A one-dimensional cluster ABC with contact forces

The real line holds one particle A of mass 1, one particle B of mass 3 and one particle C of mass 1. H = Σpᵢ²/2mᵢ + Σgᵢⱼδ(xᵢ − xⱼ) over three pairs (ħ = 1), where g(AB) = −3, g(AC) = −4 and g(BC) = −1. Is ABC stable, and where is the bottom E of its spectrum?

Decimal bounds, including those on the margin of stability, are rounded outwards (lower ones down, upper ones up). Percentages come from the printed bounds.

A pair of reduced mass μ has the cusp exp(−κ|x|), with κ = −μg: κ(AB) = 3 × 3/4 = 9/4, κ(AC) = 4 × 1/2 = 2 and κ(BC) = 1 × 3/4 = 3/4. So AB is bound at −½ × 9/4 × 3 = −27/8, AC is bound at −½ × 2 × 4 = −4 and BC is bound at −½ × 3/4 × 1 = −3/8.

Hall–Post: the internal kinetic energy is the sum of the pairs' relative ones with weights (mᵢ + mⱼ)/5, and each weight divides that pair's energy. That gives E ≥ −(27/8)/(4/5) − 4/(2/5) − (3/8)/(4/5) = −235/16 = −14.6875.

Barta: E is at least the least Hψ/ψ of any positive ψ. The product ψ of the three cusps cancels every δ, and decays in each gap at the rate a = Σκ of the pairs spanning it. With vᵢ = −∂ᵢ ln ψ/mᵢ, the three orderings up to reflection have
ordering | a | v | Hψ/ψ = −Σ½mv² | probability
ABC | 17/4, 11/4 | −17/4, 1/2, 11/4 | −289/32 − 3/8 − 121/32 = −211/16 | 3/10
ACB | 17/4, 3 | −17/4, 5/4, 1 | −289/32 − 25/32 − 3/2 = −181/16 | 11/40
BAC | 3, 11/4 | −1, 1/4, 11/4 | −3/2 − 1/32 − 121/32 = −85/16 | 17/40
The least value, in ABC, proves E ≥ −211/16 = −13.1875. The probabilities go as 1/Πa, and averaging gives E ≤ −373/40 = −9.3250.

The v need not be a gradient. Squaring ∂ᵢ + mᵢvᵢ proves E ≥ −max Σ½mv² whenever the separation speeds of two neighbours, before and after their exchange, add up to at least −2g: 6 for AB, 8 for AC and 2 for BC. The optimum rounds to this, with v reversed and negated in mirror images.
ordering | v | Σ½mv²
ABC | −3.63, 0.42, 2.39 | 9.7091
ACB | −3.95, 0.96, 0.99 | 9.7322
BAC | −1.4, 0.55, 3.64 | 9.71605
In ABC, for instance, AB has 4.05 + 1.95 = 6 with BAC and BC has 1.97 + 0.03 = 2 with ACB. Hence E ≥ −9.7322.

For an upper bound, let the rate in a gap depend freely on the two groups that it separates: a = 4 for A–BC, 3.4 for B–AC and 3 for C–AB.
ordering | probability | v | Σ½mv² | contacts Σga
ABC | 0.3269 | −4, 1/3, 3 | 12.67 | −12 − 3 = −15
ACB | 0.2885 | −4, 0.6, 17/15 | 10.11 | −16 − 3.4 = −19.4
BAC | 0.3846 | −17/15, 0.4, 3 | 6.507 | −10.2 − 12 = −22.2
The unrounded entries give E ≤ −9.4794, and sums of 3, 8 and 24 such functions give −9.5162, −9.5583 and −9.5653 (0.38 s).

Against E ≤ −9.5653, relative gaps are 54% for Hall–Post, 38% for Barta and 1.6% for the unrounded v, whose bound is −9.7183 (7 ms). Uncertified, the optimum's multipliers (and the trial state) give probability 0.325 (0.364) to BAC, 0.375 (0.348) to ABC and 0.300 (0.288) to ACB, while ⟨δ⟩ is 2.73 (2.65) for AB, 2.37 (2.32) for AC and 1.79 (1.91) for BC.

Thresholds are −4 for B + AC, −27/8 for C + AB and −3/8 for A + BC. So ABC is stable, by at least 5.5653 and at most 5.7183, against B + AC.